Certifying the spin gap of a 12-site piece of the triangular lattice in the Hubbard model

The sites, with one orbital each, lie on a triangular grid:

       1
     2   3
   4       5   6
 7   8   9      10
          11  12

The 15 nearest-neighbour bonds are 1–2–3, 5–6, 7–8–9, 11–12, 1–3, 2–4, 3–5, 4–7, 4–8, 5–9, 6–10, 9–11 and 10–12. The Hamiltonian is H = −t Σ hᵢⱼ + U Σ nᵢ↑nᵢ↓, where hᵢⱼ = Σσ (c†ᵢσ cⱼσ + h.c.) hops along a bond. Here t = 1 and U = 3, so energies are in units of t.

For 10 electrons in this finite lattice model, E(S) is the lowest energy with total spin S. Which spin lies lowest, and by how much?

Bounds are rounded outwards (lower ones down, upper ones up). Gaps and percentages come from the rounded numbers.

The one-electron levels are −2.6714, −1.9302, −1.9210, −1.1002, −0.9659, 0.4526, 0.4977, 0.8142, 1.3765, 1.4351, 1.7033 and 2.3094, so 10 free electrons close a shell below a gap of 1.4185. Site by site, the frontier orbitals are (0.18, 0.12, 0.06, −0.12, −0.25, −0.55, −0.18, −0.06, 0.25, −0.28, 0.55, 0.28) at −0.9659 and (0.38, −0.46, 0.29, −0.46, −0.05, −0.21, 0.38, 0.29, −0.05, 0.15, −0.21, 0.15) at 0.4526. The table has the first four of the six possible spins.

S | multiplets | free electrons | E(S) ≤ (Lanczos vector)
0 | 169,884 | −17.18 | −12.161
1 | 283,140 | −15.76 | −11.225
2 | 141,570 | −14.16 | −10.111
3 | 30,030 | −11.43 | −8.513

The trial states suggest Δ = E(1) − E(0) ≈ 0.936, but a positive lower bound on Δ needs a lower bound on E(1) above −12.161. We minimize ⟨H⟩ over moments for which ⟨A†B⟩ is a positive semidefinite matrix, and verify the dual solution in interval arithmetic. The sector enters as ⟨A†Z⟩ = 0 for Z = Σnᵢ − 10 and the total Sᶻ − S and S⁺, which annihilate a multiplet's top state. Moments are averaged over the symmetry (1↔7, 2↔4, 3↔8, 5↔9, 6↔11, 10↔12). Rung 0 draws A and B from 1, cᵢσ, nᵢ, nᵢ↑nᵢ↓, cᵢ↑cᵢ↓ and the spins Sᵢ, and each later rung adds a family, all together with adjoints, spin-rotated images and i ↔ j.

rung | added | moments | seconds | E(0) ≥ | E(1) ≥ | Δ ≥ | Δ ≤
0 | – | 258 and 468 | 0.2 | −17.178 | −15.759 | −3.598 | 5.953
1 | nᵢ↓cᵢ↑ on the 12 sites | 360 and 672 | 0.3 | −12.882 | −12.381 | −0.220 | 1.657
2 | Sᶻᵢcⱼ↑ + S⁻ᵢcⱼ↓ on the 15 bonds | 858 and 1704 | 2.6 | −12.445 | −11.796 | 0.365 | 1.220
3 | c†ᵢσ cⱼσ′ and cᵢσ cⱼσ′ on the 15 bonds | 1422 and 3204 | 15 | −12.435 | −11.771 | 0.390 | 1.210

Rung 2 is the first to prove Δ > 0, and the last bracket is 88% as wide as the expected gap. For the other spins, rung 1 without the condition on S⁺ gives E(S) ≥ −11.209 for all S ≥ 2. So the ground state is a singlet, and these bounds put every other spin at least 0.390 higher. The differences of each rung's two lower bounds, 0.501, 0.649 and 0.664 from rung 1 on, are only estimates. At rung 2, a rotation-invariant mixture with only ⟨S²⟩ ≥ 2 has 858 moments and gives E(1) ≥ −12.446, a loss of 0.650. Keeping Sᶻ = 1 but dropping the condition on S⁺ gives −11.796, with no loss at these digits.

Some uncertified moments at rung 3, beside the symmetry-averaged trial states', are:

moment | S = 0, optimum | S = 0, trial | S = 1, optimum | S = 1, trial
⟨Sᶻ₁⟩ | 0.000 | 0.000 | 0.088 | 0.025
⟨Sᶻ₂⟩ | 0.000 | 0.000 | 0.088 | 0.067
⟨Sᶻ₃⟩ | 0.000 | 0.000 | 0.033 | 0.032
⟨Sᶻ₅⟩ | 0.000 | 0.000 | 0.079 | 0.059
⟨Sᶻ₆⟩ | 0.000 | 0.000 | 0.123 | 0.227
⟨Sᶻ₁₀⟩ | 0.000 | 0.000 | 0.089 | 0.091
⟨h₁₂⟩ | 1.227 | 1.254 | 0.992 | 1.119
⟨h₁₃⟩ | 1.115 | 1.122 | 1.128 | 1.194
⟨h₂₃⟩ | 0.976 | 1.020 | 0.891 | 0.904
⟨h₂₄⟩ | 0.723 | 0.662 | 0.868 | 0.797
⟨h₃₅⟩ | 0.869 | 0.836 | 0.854 | 0.800
⟨h₅₆⟩ | 1.071 | 1.081 | 0.951 | 0.852
⟨h₅₉⟩ | 0.962 | 1.000 | 0.881 | 1.023
⟨h₆,₁₀⟩ | 1.184 | 1.211 | 1.029 | 0.827
electrons per orbital at −1.1002 | 1.815 | 1.873 | 1.554 | 1.670
electrons per orbital at −0.9659 | 1.784 | 1.853 | 1.403 | 1.219
electrons per orbital at 0.4526 | 0.147 | 0.070 | 0.616 | 0.596
electrons per orbital at 0.4977 | 0.150 | 0.085 | 0.380 | 0.273

For other values of U the first rungs give these lower bounds on Δ.

U | E(0) ≤ | E(1) ≤ | difference | rung 1 | rung 2
−8 | −44.770 | −39.860 | 4.910 | 2.469 | 2.911
−2 | −22.129 | −20.390 | 1.739 | 0.876 | 0.983
1 | −15.196 | −13.924 | 1.272 | 0.913 | 1.094
2 | −13.529 | −12.416 | 1.113 | 0.314 | 0.715
4 | −11.066 | −10.304 | 0.762 | −0.653 | 0.076
8 | −8.541 | −8.156 | 0.385 | −1.560 | −0.510
16 | −6.805 | −6.607 | 0.198 | −2.005 | −0.772